Free energy of the two-species Widom–Rowlinson gas on a two-dimensional net with coordination 6 and 8

The infinite net has sites A and B in each cell (x,y). The bonds are A–B, A–B(−1,0), A–B(0,−1), A–B(0,1), A–B(−1,−1), A–B(−1,1), B–B(0,1) and their translates, where a bare letter means cell 0. Each site is empty (0, with n = 0) or holds a particle a or b (n = 1). cᵢⱼ is 1 for two particles of different species and otherwise 0. The Boltzmann weight has a factor (1 − cᵢⱼ) for each bond and (1/5)^nᵢ for each site. Z sums these weights on a box of N sites with free boundaries. Bound p = lim (ln Z)/N, which is −βf per site.

Bounds are rounded outwards (lower ones down, upper ones up). Gaps and percentages come from the printed numbers, unless stated otherwise.

Give the states 0, a, b independent probabilities (5/6, 1/6, 0) on every site, which breaks no exclusion. By Gibbs–Bogoliubov, p is at least any state's entropy plus its mean log weight, here 0.4506 + (1/6) ln(1/5), so p ≥ 0.1823.

Order the sites by y, then x, then letter, and write the weight as a product of one factor W per site, which depends on that site and on a few earlier ones, its shield. Summing over the last site turns its W into a number R(shield), and so on backwards, so each site multiplies Z by between min R and max R. Moving a positive factor from some sites in one W to their translates in another leaves p unchanged, and can make R more even. Each site is numbered 0, and its shield 1, 2, … is the first k of its list, but always includes those before the semicolon, with which it interacts.
A: B(−1,0), B(0,−1), B(−1,−1); A(1,−1), A(0,−1), A(−1,0), B(1,−1), B(−2,0), A(2,−1)
B: A, A(1,−1), B(0,−1), A(0,−1); B(1,−1), B(−1,0), A(2,−1), A(−1,0), B(2,−1)
Shield states are listed up to permuting the species. States that break an exclusion within the shield cannot occur, and are left out.

With nothing moved, only the sites that interact with site 0 matter.
A: With the exclusion already obeyed on 1–3, W = (1 − c₀₁)(1 − c₀₂)(1 − c₀₃) · (1/5)^n₀, so R(000) = 1 + 2×1/5 = 7/5, R(0ab) = R(ab0) = R(aba) = 1, and otherwise R = 6/5.
B: With the exclusion already obeyed on 1–3, 2–3 and 3–4, W = (1 − c₀₁)(1 − c₀₂)(1 − c₀₃)(1 − c₀₄) · (1/5)^n₀, so R(0000) = 1 + 2×1/5 = 7/5, R(0a0b) = R(a00b) = R(aa0b) = R(ab00) = R(ab0a) = R(ab0b) = 1, and otherwise R = 6/5.
Hence 1 × 1 ≤ e^(2p) ≤ 7/5 × 7/5, and 0.000 ≤ p ≤ 0.337.

At k = 3, move factors from 1 of A to 0 of B; 3 of A to 0 of B; 1 of B to 0 of A; 4 of B to 0 of A and 1,3 of A to 0,3 of B.
A: With the exclusion already obeyed on 1–3, W = (1 − c₀₁)(1 − c₀₂)(1 − c₀₃) · (1/5)^n₀ · (6/5)^(n₁ − n₁n₃ + n₃) · (16/17)^(2n₀), so R(000) = 1 + 2×0.177 = 1.354, R(0a0) = 1 + 0.177 = 1.177, R(0ab) = R(ab0) = R(aba) = 1.200, and otherwise R = 1.413.
B: With the exclusion already obeyed on 1–3, 2–3 and 3–4, W = (1 − c₀₁)(1 − c₀₂)(1 − c₀₃)(1 − c₀₄) · (1/5)^n₀ · (5/6)^(2n₀ − n₀n₃) · (17/16)^(n₁ + n₄), so R(0000) = 1.278, R(00a0) = R(0aa0) = 1.167, R(00aa) = R(0aaa) = R(a0a0) = R(aaa0) = 1.240, R(0a00) = 1.139, R(0a0b) = R(ab00) = 1.063, R(a00a) = R(aa0a) = 1.286, R(a00b) = R(aa0b) = R(ab0a) = R(ab0b) = 1.129, R(a0aa) = R(aaaa) = 1.129 + 0.188 = 1.317, and otherwise R = 1.210.
Hence, rounding outwards, 1.177 × 1.062 ≤ e^(2p) ≤ 1.413 × 1.318, and 0.111 ≤ p ≤ 0.311.

At k = 5, move factors from 2 of A to 0 of B; 2 of B to 0 of A and 1,4 of B to 0,5 of A.
A: With the exclusion already obeyed on 1–3, 2–4, 1–5, 2–5 and 3–5, W = (1 − c₀₁)(1 − c₀₂)(1 − c₀₃) · (1/5)^n₀ · (7/6)^(−c₀₅ − n₀ + n₂). The 45 sums run from R(0ab00) = 7/6 to R(0a000) = 7/6 + 1/5 = 41/30.
B: With the exclusion already obeyed on 1–3, 2–3, 3–4 and 2–5, W = (1 − c₀₁)(1 − c₀₂)(1 − c₀₃)(1 − c₀₄) · (1/5)^n₀ · (6/7)^(−c₁₄ + n₀ − n₂). The 52 sums run from R(0a0b0) = 7/6 to R(0a000) = 7/6 + 1/5 = 41/30.
Hence 7/6 × 7/6 ≤ e^(2p) ≤ 41/30 × 41/30, and 0.154 ≤ p ≤ 0.313.

Next, arbitrary moved factors are optimized for each side separately, the lower one by a local search. The upper bound is then the Markov entropy decomposition, which replaces the entropy per site by that of a site given its shield. Gaps are relative to Δ ≈ 0.248, the midpoint of the best bounds.
k | shield states | p ≥ | p ≤ | gap/Δ | time
3 | 33 | 0.238 | 0.276 | 15% | 0.2 s
4 | 47 | 0.238 | 0.266 | 11% | 0.2 s
5 | 97 | 0.242 | 0.266 | 9.7% | 0.3 s
6 | 203 | 0.2444 | 0.2501 | 2.3% | 0.4 s
7 | 489 | 0.2463 | 0.2492 | 1.2% | 0.8 s
8 | 1,209 | 0.2475 | 0.2490 | 0.60% | 4 s
9 | 2,917 | 0.24785 | 0.24852 | 0.27% | 24 s

Adding A(−1,0) for A and B(−1,0) for B at k = 6 divides the gap by 4.2, while adding A(0,−1) for A and B(1,−1) for B at k = 5 removes 14% of it. The Bethe approximation, 0.2461, lies 0.71% of Δ below the best lower bound. At k = 7, the upper bound is 0.337 with nothing moved, 0.2989 with one-site factors, 0.2507 with pairs, 0.2495 with triples and 0.2492 with four-site factors, as with all factors. Leaving one site that doesn't interact with site 0 out of a k = 7 shield raises the unrounded upper bound by these shares of Δ: for A, A(1,−1) 2.9%, A(0,−1) 2.9%, A(−1,0) 2.9%, B(1,−1) 0.16%; for B, B(1,−1) 3.1%, B(−1,0) 3.1%, A(2,−1) 0.16%.

The local distribution that attains the k = 9 upper bound has, uncertified, ⟨nᵢ⟩ = 0.177, against 0.167 in the product state. With the weight (1/5)^(nᵢ) changed to w^(nᵢ), w = 2/11 gives p ≤ 0.23210 and w = 11/50 gives p ≤ 0.26586. As p is convex in ln w, with slope ⟨nᵢ⟩, chords to p ≥ 0.24785 prove 0.165 ≤ ⟨nᵢ⟩ ≤ 0.189, averaged over sites. For the entropy s = p − ⟨nᵢ⟩ ln(1/5) that means 0.513 ≤ s ≤ 0.553, out of ln 3 = 1.099.